Relaxation rate of a facilitated spin chain

In equilibrium the sites of an infinite chain independently hold 0 or 1, with probabilities 1/3 and 2/3. Site i is redrawn at rate 1 if at least one of the sets {i − 1}, {i + 2} and {i + 3} holds only 1's, and is frozen otherwise. Bound the generator's gap Δ.

All bounds are rounded outwards (lower ones down, upper ones up). The percentage width comes from the printed bounds.

Minus the generator is H = Σhᵢ, where hᵢ = g(1 − average over site i), and the rate g depends on the context, which is written with a dot for that site. A site with 111 on its right is always mobile, so that string can spread to free any site, and only constants are invariant.

On 2 free sites (in parentheses) between fixed ones, the nonzero blocks of H are
0(00,01)001 (and 2 more with this spectrum): [[2,−2], [−1,1]]/3, eigenvalues 0, 1
0(00,01,10,11)010 (and 10 more with this spectrum): [[4,−2,−2,0], [−1,3,0,−2], [−1,0,3,−2], [0,−1,−1,2]]/3, eigenvalues 0, 1 (×2), 2
0(00,01,10,11)100 (and 2 more with this spectrum): [[2,0,−2,0], [0,2,0,−2], [−1,0,3,−2], [0,−1,−1,2]]/3, characteristic polynomial x(x − 1)(3x² − 6x + 2), eigenvalues 0, (3 − √3)/3, 1, (3 + √3)/3

On 3 free sites, the slowest blocks of H are
0(000,001,010,011,100,101,110,111)001 (and 1 more with this spectrum): [[2,−2,0,0,0,0,0,0], [−1,3,0,0,0,−2,0,0], [0,0,2,−2,0,0,0,0], [0,0,−1,3,0,0,0,−2], [0,0,0,0,4,−2,−2,0], [0,−1,0,0,−1,4,0,−2], [0,0,0,0,−1,0,3,−2], [0,0,0,−1,0,−1,−1,3]]/3, characteristic polynomial x(x − 1)²(3x² − 6x + 2)(9x³ − 36x² + 39x − 8), eigenvalues 0, 0.266, (3 − √3)/3, 1 (×2), 1.48, …
0(001,010,011,100,101,110,111)000: [[2,0,0,0,−2,0,0], [0,2,−2,0,0,0,0], [0,−1,3,0,0,0,−2], [0,0,0,2,0,−2,0], [−1,0,0,0,3,0,−2], [0,0,0,−1,0,3,−2], [0,0,−1,0,−1,−1,3]]/3, characteristic polynomial x(3x − 1)²(3x − 4)²(9x² − 24x + 13), eigenvalues 0, 1/3 (×2), (4 − √3)/3, 4/3 (×2), (4 + √3)/3

Upper bounds. A test function Σₓe^(ikx)uₓ gives Δ ≤ f/S, its Dirichlet form over its variance, per site. Below, [w] is 1 where the string w occurs and 0 elsewhere. For u = [0] at k = 0, f sums probability × rate × |change|² over one direction of each move that contributes: (1→0)01 4/27 × 1/3 × 1; (1→0)11 8/27 × 1/3 × 1; 0(1→0)001 4/243 × 1/3 × 1; 0(1→0)101 8/243 × 1/3 × 1; 1(1→0)00 4/81 × 1/3 × 1; 1(1→0)10 8/81 × 1/3 × 1. S is the Fourier sum of the covariances at all distances, and both come from unrounded values. The best few distinct bounds from each length of string, with k the best multiple of π/2 or π/3 for each u:
u | mean | covariance at distance 0, 1, … | k | S | f | Δ ≤
[0] | 1/3 | 2/9 | 0 | 2/9 | 52/243 | 26/27
[01] | 2/9 | 14/81, −4/81 | π | 22/81 | 8/27 | 12/11
[11] | 4/9 | 20/81, 8/81 | 0 | 4/9 | 356/729 | 89/81
[101] | 4/27 | 92/729, −16/729, 8/729 | π | 140/729 | 52/243 | 39/35
[111] | 8/27 | 152/729, 80/729, 32/729 | 0 | 376/729 | 472/729 | 59/47
[1111] | 16/81 | 1040/6561, 608/6561, 320/6561, 128/6561 | 0 | 3152/6561 | 4480/6561 | 280/197
[00000] | 1/243 | 242/59049, 80/59049, 26/59049, 8/59049, … | 0 | 158/19683 | 232/19683 | 116/79
[000000] | 1/729 | 0.00137, 0.000455, 80/531441, 26/531441, … | 0 | 1444/531441 | 232/59049 | 522/361
Optimizing u on 2, 3, 7, 9 sites (2, 4, 64, 256 parameters, 0.5 s) gives Δ ≤ 0.961, 0.957, 0.897, 0.887 at k = 0.

Lower bounds. Let εₘ be the least nonzero level of m consecutive terms with the worst fixed boundary. Terms more than 3 apart commute, so their products are ≥ 0, and ‖h‖ ≤ 1. Squaring the block and adding its translates, as Knabe did, then gives Δ ≥ (mεₘ − 3²)/(m − 3), which no length below makes positive. More flexibly, a semidefinite program makes Σᵢⱼhᵢhⱼ/(m − |i − j|) − γΣhᵢ/m + Y⊗1 − 1⊗Y ≥ 0 on the block, where Y acts on the excited states of m − 1 terms, within each class of strings that they connect. Over all translates Y cancels and only distant products are missing, so H² ≥ γH and Δ ≥ γ.
m | largest matrix | εₘ ≥ | that boundary | unknowns in Y | γ | seconds
4 | 16 | 0.2167 | 1…000 | 441 | 0.107 | 0.2
5 | 32 | 0.1856 | 1…000 | 1905 | 0.108 | 2
6 | 64 | 0.1661 | 1…000 | 7905 | 0.108 | 83
7 | 128 | 0.1532 | 1…000 | – | not run | 0.2
8 | 256 | 0.1443 | 1…000 | – | not run | 0.8

What mattered at m = 5. Each version of that inequality is limited by a worst block state (uncertified), whose products at distance 0, 1, … add up to about the best γ, in units of its energy. With Y = 0 it has 2, 18, 25, 2, 53% of its energy on successive terms, whereas Y forces equal shares.
version | % of its energy in the leading contexts | products by distance | γ
Y = 0 | 0·001: 70, 0·010: 23, 1·010: 3, 1·100: 2, the rest: 2 | 1.000, 0.157, −0.619, −0.756, 0.009 | none
no products beyond distance 3 | 1·000: 94, 1·100: 5, the rest: 1 | 1.000, −0.944, 0.045, 0.006 | 0.107
full | 1·000: 95, 1·100: 4, the rest: 1 | 1.000, −0.944, 0.046, 0.006, 0.0003 | 0.108

So 0.108 ≤ Δ ≤ 0.887, a width of 88% of the upper bound.